Ground-state bootstrap of a double well coupled to three harmonic modes

On the whole of ℝ⁴, with ħ = 1, H = p_x² + 0.5p_y² + 0.5p_z² + 0.5p_w² + V and
  V = 0.25(x² − 3)² + 0.25y² + 0.25x²y² + (z − x)² + 0.25w² + 0.5x²w².
Bound the ground energy E₀ on both sides.

Bounds, including derived ones, are rounded outwards (lower ones down, upper ones up). Widths, growth factors and percentages come from the printed numbers, and keep two significant digits.

Expanded, V = 0.25x⁴ + 0.25x²y² + 0.5x²w² − 0.5x² − 2xz + 0.25y² + z² + 0.25w² + 2.25. The ground state is invariant under w → −w, y → −y and (x, z) → (−x, −z). The partial derivatives of V are
  V_x = x³ + 0.5xy² + xw² − x − 2z
  V_y = 0.5x²y + 0.5y
  V_z = −2x + 2z
  V_w = x²w + 0.5w
Stationarity, ⟨[H, O]⟩ = 0, gives
  O = xp_x: ⟨p_x²⟩ = 0.5⟨x⁴⟩ + 0.25⟨x²y²⟩ + 0.5⟨x²w²⟩ − 0.5⟨x²⟩ − ⟨xz⟩
  O = yp_y: ⟨p_y²⟩ = 0.5⟨x²y²⟩ + 0.5⟨y²⟩
  O = zp_z: ⟨p_z²⟩ = −2⟨xz⟩ + 2⟨z²⟩
  O = wp_w: ⟨p_w²⟩ = ⟨x²w²⟩ + 0.5⟨w²⟩
  O = 0.5xp_z − zp_x: −⟨x³z⟩ − 0.5⟨xy²z⟩ − ⟨xzw²⟩ − ⟨x²⟩ + 2⟨xz⟩ + 2⟨z²⟩ = 0
So E₀ = ⟨ε⟩, with ε = 0.75x⁴ + 0.75x²y² + 1.5x²w² − x² − 4xz + 0.5y² + 2z² + 0.5w² + 2.25.

Every state has ⟨O†O⟩ ≥ 0, and the ground state also has ⟨O†[H, O]⟩ ≥ 0, as O cannot lower its energy. For O = ∂_x + W, with a polynomial W, these are ⟨P⟩ ≥ 0 and ⟨N⟩ ≥ 0, where
  P = 0.5xV_x + W² − W_x, N = ½V_xx − 2WV_x + W_x² + 0.5W_y² + 0.5W_z² + 0.5W_w², and likewise in the other variables, with their own ⟨p²⟩ from above as the first term of P.

From below:
  O = ∂_x + 0.8x − 0.7z: P₁ = 0.5x⁴ + 0.25x²y² + 0.5x²w² + 0.14x² − 2.12xz + 0.49z² − 0.8
  O = ∂_y + 0.7y: P₂ = 0.5x²y² + 0.99y² − 0.7
  O = ∂_z − 0.7x + 0.8z: P₃ = 0.49x² − 3.12xz + 2.64z² − 0.8
  O = ∂_w + 0.7w: P₄ = x²w² + 0.99w² − 0.7
  ε − P₁ − 0.5P₂ − 0.5P₃ − 0.5P₄ = 0.25x⁴ + 0.25x²y² + 0.5x²w² − 1.385x² − 0.32xz + 0.005y² + 0.19z² + 0.005w² + 4.15
This equals 1.8 + 0.005y² + 0.25x²y² + 0.005w² + 0.5x²w² + Σ vᵀGv, where the positive pivots of G's Gaussian elimination show that it is a sum of squares:
  v = (x², 1), G = [0.25, −0.7625; −0.7625, 2.35], pivots ≈ 0.25, 0.024
  v = (z, x), G = [0.19, −0.16; −0.16, 0.14], pivots ≈ 0.19, 0.0053
Hence E₀ ≥ 1.8.

Give weight 1 to x, y and w and weight 2 to z and each momentum. Both conditions, for all O up to a total weight, and stationarity, for products of two such O, form a semidefinite program in the moments. Its least and greatest ⟨H⟩ bound E₀, and its duals are checked exactly. The width between the bounds is relative to the zero-point energy, E₀ − min V ≈ 3.73.

constraints | free moments | lower | upper | width | seconds
⟨V⟩ with position moments only | 11 | 0 | none | — | 0.06
weight 2, without ⟨O†[H, O]⟩ ≥ 0 | 11 | 1.96 | none | — | 0.09
weight 2 (15 operators) | 11 | 1.96 | 4.36 | 0.64 | 0.2
weight 3 (40 operators) | 39 | 3.60 | 4.01 | 0.11 | 0.3
weight 4 (100 operators) | 90 | 3.7290 | 3.780 | 0.014 | 2
weight 5 (216 operators) | 220 | 3.73311 | 3.7388 | 0.0015 | 65

Trial states give E₀ ≤ 4.02 (Hartree product) and E₀ ≤ 3.73336 (20 oscillator states a variable). The bootstrap's upper bound passes the first at weight 3.

With constraints left out at weight 4, each bound's distance from the opposite end of the best interval, [3.73311, 3.73336], grows by the factor in brackets:

restriction | lower | upper
momenta appear in no product | 3.51 (×51) | 4.23 (×11)
no O above weight 2 mixes three variables | 3.7286 (×1.1) | 3.786 (×1.1)
⟨O†O⟩ only without momenta | 2.85 (×200) | 3.90 (×3.6)
⟨O†[H, O]⟩ ≥ 0 only to weight 3, stationarity kept | 3.60 (×31) | 4.01 (×5.9)
no O of weight 4 acts on z | 3.716 (×4.0) | 3.820 (×1.9)

The same constraints bound other means. The further columns are uncertified.

mean of | certified at weight 4 | a loose optimum at weight 2, without ⟨O†[H, O]⟩ ≥ 0 | Hartree product state
x² | [1.40, 1.61] | 3.02 | 1.83
y² | [0.459, 0.482] | 0.71 | 0.42
z² | [1.32, 1.60] | 2.86 | 1.84
w² | [0.374, 0.400] | 0.71 | 0.33
x²y² | [0.583, 0.652] | 0 within 10⁻⁴ | 0.77
z²w² | [0.456, 0.535] | not fixed | 0.60
y²w² | [0.177, 0.202] | not fixed | 0.14
x⁴ | [3.93, 4.71] | 9.13 | 5.33
p_x² | [0.573, 0.653] | 0.42 | 0.76

O = 0.72x + z − 0.05x³ − 0.03xy² − 0.04xw² has zero mean, ⟨O[H, O]⟩ ≤ 0.7756 and ⟨O²⟩ ≥ 2.9612, so E₁ − E₀ ≤ 0.262 (diagonalization gives 0.214). A Gaussian with variances 0.32, 0.42, 0.35 and 0.33, centred at (1.2, 0, 1.2, 0), gives E₀ ≤ 4.044, above the best upper bound by 8.3% of the zero-point energy. The harmonic approximation min V + ½Σω, with min V ≈ 0 and ω ≈ 1.20, 1.41, 1.87, 4.07, gives 4.275, which is provably too high.